The saturation field of the Hubbard model with exchange on the square lattice

Spin-½ electrons move on an infinite two-dimensional lattice. The bond vectors, in the lattice basis, are (1,0), (0,1). Each site has four bonds.

  H = Σ_bonds [−t T_ij + J S_i·S_j] + Σ_sites (U/2) q_i²,

with T_ij = Σ_σ (c†_iσ c_jσ + h.c.), q_i = n_i − 1 and S_i the spin at i. Here t = 1, J = −1 and U = 2. There is n = 1 electron per site. A field adds −ω times the total Sᶻ. What is the least ω = ω_c at which the state with all spins up is a ground state?

Bounds are rounded outwards (lower ones down, upper ones up), and Lanczos's values of Δ up; a tiny safety margin can shift even round values. Percentages come from the printed bounds.

A lower bound on ω_c. The polarized state cannot hop, and is an eigenstate of H with energy −0.5 per site. If one flipped spin changes H by Δ, a dilute gas of them wins for ω < −Δ. Apply S⁻_i, summed over the cells R with phase exp(ik·R) at k = (π, π). Lanczos's recursion from this state has the diagonal elements 4, 3.75, 4, 4, 4 and squared couplings 16, 20, 15.2, 1636/95. Two vectors give Δ = 3.875 − √(1/64 + 16) ≤ −0.1269, and further ones −2.1263, −2.8712 and −3.2637.
A larger basis has every configuration, up to translation, that H reaches in a few steps from a flip within one site. With 145 of them, the lowest Δ is about 0.000 at k = (0, 0), −0.183 at (0, π/2), −0.560 at (0, π), −0.479 at (π/3, π/3), −2.782 at (2π/3, 2π/3), −2.687 at (π, π/2) and −3.784 at (π, π). At k = (π, π) the proved bounds are:
steps | configurations | ω_c is at least
1 | 5 | 0.1269
2 | 13 | 2.1263
3 | 25 | 2.9211
4 | 41 | 3.3035
6 | 85 | 3.6427
9 | 181 | 3.8248
12 | 313 | 3.8965
The flip can also fall apart. A hole at k = (π, π) changes H by at most −2.0000, and a distant down electron at k = (0, 0) by at most −2.0000, so ω_c ≥ 4, which is better.

An upper bound. Spread the terms of one cell of H − ωSᶻ over equivalent places in a cluster operator h. The whole is then a positive sum of symmetric copies of h, so if all spins up is lowest in each, it is an exact ground state. The table has the least ω for which this was proved, with each type of term's total shared equally and with the shares optimized. Sites are named by position, so 10 is the site at (1,0).
row | sites | bonds | equal weights | optimized | excess over 4 | seconds
(a) | 00 01 | 1 | 4.516 | 4.516 | 13% | <0.1
(b) | 00 01 10 | 2 | 4.630 | 4.338 | 8.5% | <0.1
(c) | 00 01 10 11 | 4 | 4.254 | 4.254 | 6.4% | <0.1
(d) | 00 01 02 11 | 3 | 4.959 | 4.252 | 6.3% | <0.1
(e) | 00 01 02 10 11 | 5 | 4.542 | 4.203 | 5.1% | 0.3
(f) | 01 10 11 12 21 | 4 | 5.299 | 4.201 | 5.0% | 0.2
(g) | 00 01 02 10 11 12 | 7 | 4.333 | 4.169 | 4.2% | 1
(h) | 01 02 10 11 12 21 | 6 | 4.840 | 4.169 | 4.2% | 0.8
(i) | 00 01 02 10 11 12 21 | 8 | 4.635 | 4.145 | 3.6% | 4

Row (a), with sites numbered from 1 as listed, has bonds 12. At ω = 4.52, take
  h = −2 T_12 − 2 S_1·S_2 + (q_1² + q_2²)/2 − 4.52(Sᶻ_1 + Sᶻ_2)/2.
All spins up has −2.76. With Sᶻ lower by ½, 1, 3/2, … the lowest levels exceed that by about 0.13, 0.002, 2.39, 4.52. So ω_c ≤ 4.52. The table's 4.516 has a separate certificate, not shown, with less rounded coefficients.

Row (b) has bonds 12 13. At ω = 4.34, take
  h = −2(T_12 + T_13)/2 − 2(S_1·S_2 + S_1·S_3)/2 + 0.585 q_1² + 0.415(q_2² + q_3²)/2 − 2.17 Sᶻ_1 − 2.17(Sᶻ_2 + Sᶻ_3)/2.
All spins up has −2.67. The levels exceed that by about 0.05, 0.0007, 0.69, 1.15, 2.88, 4.34. So ω_c ≤ 4.34. The table's 4.338 has a separate certificate.

Row (e) has bonds 12 14 23 25 45. At ω = 4.21, take
  h = −0.915(T_12 + T_25)/2 − 0.613(T_14 + T_45)/2 − 0.472 T_23 − 1.282(S_1·S_2 + S_2·S_5)/2 − 0.149(S_1·S_4 + S_4·S_5)/2 − 0.569 S_2·S_3 + 0.346(q_1² + q_5²)/2 + 0.526 q_2² + 0.137 q_3² − 0.009 q_4² − 1.706(Sᶻ_1 + Sᶻ_5)/2 − 0.994 Sᶻ_2 − 0.4 Sᶻ_3 − 1.11 Sᶻ_4.
All spins up has −2.605. The levels exceed that by about 0.02, 0.002, 0.27, 0.43, 1.00, 1.33, 1.93, 2.36, 3.30, 4.21. So ω_c ≤ 4.21. The table's 4.203 has a separate certificate.

Row (g) has bonds 12 14 23 25 36 45 56. At ω = 4.17, take
  h = −0.364(T_12 + T_23 + T_45 + T_56)/4 − 0.411(T_14 + T_36)/2 − 1.225 T_25 − 1.318(S_1·S_2 + S_2·S_3 + S_4·S_5 + S_5·S_6)/4 − 0.101(S_1·S_4 + S_3·S_6)/2 − 0.581 S_2·S_5 + 0.355(q_1² + q_3² + q_4² + q_6²)/4 + 0.645(q_2² + q_5²)/2 − 0.902(Sᶻ_1 + Sᶻ_3 + Sᶻ_4 + Sᶻ_6)/4 − 3.268(Sᶻ_2 + Sᶻ_5)/2.
All spins up has −2.585. The levels exceed that by about 0.01, 0.0002, 0.02, 0.006, 0.03, 0.02, 0.33, 0.54, 0.85, 1.07, 2.75, 4.17. So ω_c ≤ 4.17. The table's 4.169 has a separate certificate.

Row (i) is best, and equal weights reach only 4.254. Result: 4 ≤ ω_c ≤ 4.145. So no larger complex can lie more than 0.145 per flip below the best of the trial states. The upper bound comes from row (i), by a separate certificate that is not shown.